Magnetization curves of an Ising model on the trillium lattice, with J₁, J₂ and J₃

The infinite trillium lattice has sites (2,1,−1), (0,0,0), (−1,2,1), (1,−1,2), repeated with periods (4,0,0), (0,4,0) and (0,0,4), with metric R² = x² + y² + z². Each site has a spin σ = ±1, and H = Σ J σᵢσⱼ, counting each pair once, with couplings labelled by symmetry class.

class | R² | example | pairs per site
1 | 6 | (2,1,−1) to (0,0,0) | 3
2 | 14 | (0,0,0) to (3,2,1) | 6
3 | 16 | (0,0,0) to (4,0,0) | 3

Bound the least energy per site E₀ at each magnetization M from 0 to 1, for (J₁, J₂, J₃) = (5, 1, −1), (4, 2, −1) and (10, 3, 1).

With spatial averages M = ⟨σ⟩ and C = ⟨σᵢσⱼ⟩, the energy per site is E = 3J₁C₁ + 6J₂C₂ + 3J₃C₃. An inequality that holds in every state of a small cluster can be averaged over all the cluster's symmetry images. That makes it a linear constraint on these moments in any configuration, periodic or not. Below, a, b, c, … are the values on a cluster's sites, in order, and brackets give the classes of their pairs. Coexisting domains of two structures attain the chord between their points (M, E). Kanamori's method proves a chord to be E₀ by writing E minus the chord as a sum of nonnegative terms.

For (5, 1, −1), E = 15C₁ + 6C₂ − 3C₃. A search of periodic cells suggests these structures, with moments (M, C₁, C₂, C₃):
I: σ = −1 only where z ≡ 1 mod 2 (4-site cell); (0, −1/3, −1/3, 1); E = −10
II: σ = −1 only where z ≡ 0 mod 3 (12-site cell); (1/3, −1/3, 1/9, 5/9); E = −6
III: σ = −1 only where x ≡ 1 mod 4 (4-site cell); (1/2, 0, 0, 1); E = −3
IV: σ = +1 everywhere; (1, 1, 1, 1); E = 18

On the triangle a (0,0,0), b (4,0,0), c (3,2,1) [bc in class 1; ac in 2; ab in 3], ⟨(b+c−a)²⟩ = 3 + 2C₁ − 2C₂ − 2C₃ ≥ 1, as the sum is odd, so L₁ = 1 + C₁ − C₂ − C₃ ≥ 0.
On the equilateral triangle a (−2,1,−1), b (0,0,0), c (−1,2,1) [all pairs in class 1], (a+b+c)² ≥ 1 gives L₂ = 1 + 3C₁ ≥ 0.
On the tetrahedron a (0,0,0), b (3,2,1), c (1,3,2), d (2,1,3) [bc, bd, cd in 1; ab, ac, ad in 2], ⟨(a+b+c+d−1)²⟩ = 5 − 8M + 6C₁ + 6C₂ ≥ 1, so L₃ = 2 − 4M + 3C₁ + 3C₂ ≥ 0.
Chord I–II is exact, as E − (12M − 10) = 3L₁ + L₂ + 3L₃ ≥ 0.
On (2,1,−1), (0,0,0) [in class 1], L₄ = ⟨(1−a)(1−b)⟩ = 1 − 2M + C₁ ≥ 0.
Chord II–III is exact, as E − (18M − 12) = 3L₁ + 3L₃ + 3L₄ ≥ 0.
On (0,0,0), (3,2,1) [in class 2], L₅ = ⟨(1−a)(1−b)⟩ = 1 − 2M + C₂ ≥ 0.
Chord III–IV is exact, as E − (42M − 24) = 15L₄ + 6L₅ + 3(1 − C₃) ≥ 0.

So in a field, with energy E − hM, M = 0 for 0 < h < 12, M = 1/3 for 12 < h < 18, M = 1/2 for 18 < h < 42 and M = 1 for h > 42. A linear program at fixed M also bounds E₀, starting from the range that the one-site moment leaves each term alone (Fréchet's inequalities). The table gives its bound at the M of I, II and III as larger clusters are admitted, and the worst gap there, relative to the 10 by which I beats a random arrangement with the same M, which has E = 0.

M | 0 | 1/3 | 1/2 | gap
each term alone (Fréchet) | −24 | −10 | −3 | 140%
plus L on ≤ 3 sites | −14 | −10 | −3 | 40%
plus L on ≤ 4 sites | −10 | −6 | −3 | 0

For (4, 2, −1), E = 12C₁ + 12C₂ − 3C₃. The candidates are:
I: M = 0, E = −11
III: M = 1/2, E = −3
IV: M = 1, E = 21

Chord I–III is exact, as E − (16M − 11) = 4L₃ + 3(1 − C₃) ≥ 0.
Chord III–IV is exact, as E − (48M − 27) = 12L₄ + 12L₅ + 3(1 − C₃) ≥ 0.
So M = 0 for 0 < h < 16, M = 1/2 for 16 < h < 48 and M = 1 for h > 48. At M = 0 the linear program's bound, with Fréchet's inequalities always kept, drops from −11 to −19 without L₃. No other single L matters there.

For (10, 3, 1), E = 30C₁ + 18C₂ + 3C₃. The candidates are:
I: M = 0, E = −13
V: σ = −1 only where z ≡ 0, 2 mod 5 (20-site cell); (1/5, −1/3, −1/15, 7/15); E = −49/5
II: M = 1/3, E = −19/3
III: M = 1/2, E = 3
VI: σ = −1 only where y − z ≡ 0 mod 6 (12-site cell); (2/3, 1/3, 1/3, 5/9); E = 53/3
VII: σ = −1 only where x − y + z ≡ 2 mod 8 (8-site cell); (3/4, 1/2, 1/2, 1/2); E = 51/2
IV: M = 1, E = 51

On a (2,1,−1), b (0,0,0), c (4,0,0), d (3,−2,1), e (3,2,1), f (1,−1,2), g (2,1,3) [ab, ac, ae, bf, cd, ce, df, eg, fg in 1; ad, af, bd, be, bg, cf, cg, dg, ef in 2; ag, bc, de in 3], ⟨(a+b+c+d+e+2f+g−1)²⟩ = 11 − 16M + 24C₁ + 24C₂ + 6C₃ ≥ 1, so L₆ = 5 − 8M + 12C₁ + 12C₂ + 3C₃ ≥ 0.
Chord I–V is exact, as E − (16M − 13) = 4L₂ + 2L₃ + L₆ ≥ 0.
On the sites of L₆, ⟨(a+b+c+d+e+f+g−2)²⟩ = 11 − 28M + 18C₁ + 18C₂ + 6C₃ ≥ 1, so L₇ = 5 − 14M + 9C₁ + 9C₂ + 3C₃ ≥ 0.
Chord V–II is exact, as E − (26M − 15) = 4L₂ + 3L₃ + L₇ ≥ 0.
On a (2,1,−1), b (0,0,0), c (4,0,0), d (3,2,1), e (1,−1,2) [ab, ac, ad, be, cd in 1; ae, bd, ce, de in 2; bc in 3], ⟨(a+b+c+d+e−2)²⟩ = 9 − 20M + 10C₁ + 8C₂ + 2C₃ ≥ 1, so L₈ = 4 − 10M + 5C₁ + 4C₂ + C₃ ≥ 0.
Chord II–III is exact, as E − (56M − 25) = 2L₃ + 9L₄ + 3L₈ ≥ 0.
On the sites of L₆, ⟨(a+b+c+d+e+f+g−4)²⟩ = 23 − 56M + 18C₁ + 18C₂ + 6C₃ ≥ 1, so L₉ = 11 − 28M + 9C₁ + 9C₂ + 3C₃ ≥ 0.
Chord III–VI is exact, as E − (88M − 41) = 21L₄ + 9L₅ + L₉ ≥ 0.
On (0,0,0), (4,0,0) [in class 3], L₁₀ = ⟨(1−a)(1−b)⟩ = 1 − 2M + C₃ ≥ 0.
On a cluster of 12 sites, optimized weights (not listed), checked on all 2¹² states, give L₁₁ = 79 − 180M + 47C₁ + 49C₂ + 17C₃ ≥ 0.
Chord VI–VII is not proved: E − (94M − 1037/23) = (502/23)L₄ + (218/23)L₅ + (1/23)L₁₀ + (4/23)L₁₁ ≥ 0 falls 2/23 short, at moments (17/23, 11/23, 11/23, 11/23) for which no structure was found.
Chord VII–IV is exact, as E − (102M − 51) = 30L₄ + 18L₅ + 3L₁₀ ≥ 0.
So M = 0 for 0 < h < 16, M = 1/5 for 16 < h < 26, M = 1/3 for 26 < h < 56, M = 1/2 for 56 < h < 88 and M = 1 for h > 102. This leaves out the structures next to an unproved chord. At M = 0 the linear program's bound drops from −13 to −55/3 without L₂ and −15 without L₆. No other single L matters there.

The searches whose results were kept took 0.9 s.